Rydberg blockade on a 6×6 array, at detuning Δ = 0

36 atoms sit on a square grid of spacing 1:
  1  2  3  4  5  6
  7  8  9 10 11 12
 13 14 15 16 17 18
 19 20 21 22 23 24
 25 26 27 28 29 30
 31 32 33 34 35 36
A radius of 2.1 blockades 158 pairs. No such pair may be doubly excited. In units of half the Rabi frequency, H = −Σ σˣᵢ − Δk on the allowed configurations, where k counts excited atoms and Δ = 0. Bound the lowest energy E₀.

Bounds, including those on Hψ/ψ, ⟨k⟩ and the cliques' levels, are rounded outwards (lower ones down, upper ones up). Widths come from the printed bounds.

Keeping the blockade only inside the cliques {1,2,7,8}, {3,4,9,10}, {5,6,12}, {11,16,17,18,23}, {13,14,19}, {15,20,21,22,27}, {24,29,30,36}, {25,26,31,32}, {28,33,34,35} enlarges the space, which can only lower the energy. Each clique is then a superatom whose drive grows as √size, with lowest level −√5 > −2.237, −√4 = −2 and −√3 > −1.733, so E₀ ≥ −2×2.237 − 5×2 − 2×1.733 = −17.94.

Off-diagonal elements are ≤ 0, so E₀ ≥ min Hψ/ψ for any ψ > 0 (Barta). The N(k) configurations with k excitations leave at most F(k) atoms free to be excited. Take ψ = 0.47ᵏ. Then Hψ/ψ (last column) is lowest for an excited set that leaves the most free:
k | N | such a set | its free atoms | F | −k/0.47 − 0.47F ≥
0 | 1 | {} | {1…36} | 36 | −16.92
1 | 36 | {1} | {4,5,6,9,10,11,12,14…36} | 30 | −16.23
2 | 472 | {1,6} | {9,10,14,15,16,17,19…36} | 24 | −15.54
3 | 2856 | {1,4,12} | {14,15,19…23,25…36} | 19 | −15.32
4 | 8338 | {1,4,12,36} | {14,15,19…23,25,26,27,28,31,32,33} | 14 | −15.1
5 | 11,272 | {1,4,12,23,36} | {14,15,19,20,25,26,27,31,32,33} | 10 | −15.34
6 | 6236 | {1,4,12,15,19,32} | {23,28,29,30,35,36} | 6 | −15.59
7 | 1076 | {1,4,12,14,22,25,33} | {30,36} | 2 | −15.84
8 | 46 | {1,4,12,14,22,25,30,33} | {} | 0 | −17.03
So this ψ gives E₀ ≥ −17.03. From above, ψ = 0.4ᵏ weights the rows by N×0.16ᵏ, mostly k = 0 (2.7%), k = 1 (15.4%), k = 2 (32.4%), k = 3 (31.4%), k = 4 (14.7%) and k = 5 (3.2%). The unrounded weights give ⟨k⟩ ≥ 2.505, so E₀ ≤ −(2/0.4)⟨k⟩ ≤ −12.52.

Now let ψ be any function of k. Barta gives E₀ ≥ −15.38 if every ratio r(k) = ψ(k+1)/ψ(k) has F(k)r(k) ≤ 15.38 − k/r(k−1). Rounding each down:
  r(0) = 15.38/36 → 0.4272
  r(1) = (15.38 − 1/0.4272)/30 → 0.4346
  r(2) = (15.38 − 2/0.4346)/24 → 0.449
  r(3) = (15.38 − 3/0.449)/19 → 0.4578
  r(4) = (15.38 − 4/0.4578)/14 → 0.4744
  r(5) = (15.38 − 5/0.4744)/10 → 0.484
  r(6) = (15.38 − 6/0.484)/6 → 0.4972
  r(7) = (15.38 − 7/0.4972)/2 → 0.6505
and finally 15.38 − 8/0.6505 ≈ 3.1 ≥ 0. This is a tridiagonal eigenproblem with squared off-diagonals (k+1)F(k) = 36, 60, 72, 76, 70, 60, 42, 16. Rayleigh's upper bound replaces F(k) by its mean (k+1)N(k+1)/N(k), giving 36, 2²×472/36 ≈ 52.4, 3²×2856/472 ≈ 54.5, 4²×8338/2856 ≈ 46.7, 5²×11272/8338 ≈ 33.8, 6²×6236/11272 ≈ 19.9, 7²×1076/6236 ≈ 8.45, 8²×46/1076 ≈ 2.74.

Or each excited atom brings its own factor:
atoms | neighbours | factor | true occupation ≈
1, 6, 31, 36 | 1: {2,3,7,8,13} | 0.56 | 0.15
2, 5, 7, 12, 25, 30, 32, 35 | 2: {1,3,4,7,8,9,14} | 0.51 | 0.08
3, 4, 13, 18, 19, 24, 33, 34 | 3: {1,2,4,5,8,9,10,15} | 0.47 | 0.07
8, 11, 26, 29 | 8: {1,2,3,7,9,10,13,14,15,20} | 0.27 | 0.04
9, 10, 14, 17, 20, 23, 27, 28 | 9: {2,3,4,7,8,10,11,14,15,16,21} | 0.43 | 0.05
15, 16, 21, 22 | 15: {3,8,9,10,13,14,16,17,20,21,22,27} | 0.46 | 0.05
Of the 30,333 configurations, none is worse than the first of these three:
  {1,6,10,14,23,27,31,36} excited, none free: −4/0.56 − 4/0.43 ≥ −16.446
  none excited, all free: −4×0.56 − 8×0.51 − 8×0.47 − 4×0.27 − 8×0.43 − 4×0.46 ≥ −16.440
  {1,4,12,14,22,25,30,33} excited, none free: −1/0.56 − 2/0.47 − 3/0.51 − 1/0.43 − 1/0.46 ≥ −16.423
So E₀ ≥ −16.446, against −17.03 with one factor.

Barta's and Rayleigh's bounds, each optimized separately, with parameters counted after symmetry and widths relative to the 12.769 that driving provably gains:
  ψ(k), from the two tridiagonal eigenvalues (8 parameters): [−15.3758, −12.5592], 22%
  a factor per excited atom (6 parameters, 0.1 s): [−16.4267, −12.6859], 29%
  × a function of k (13 parameters, 0.3 s): [−14.6450, −12.7066], 15%
  × a factor per free atom (19 parameters, 0.5 s): [−13.1680, −12.7644], 3.2%
  × pair factors at distance 2 in the blockade graph (51 parameters, 2 s): [−12.9424, −12.7659], 1.4%
  eigenvector (all 30,333 configurations, 0.1 s): [−12.7691, −12.7690]

Elsewhere ψ(k) gives [−7.00, −6.39] at Δ = −4, [−24.40, −19.31] at Δ = 2 and [−160.81, −160.13] at Δ = 20. For large Δ the ends approach −8Δ − 16/Δ and −8Δ − 2.74/Δ.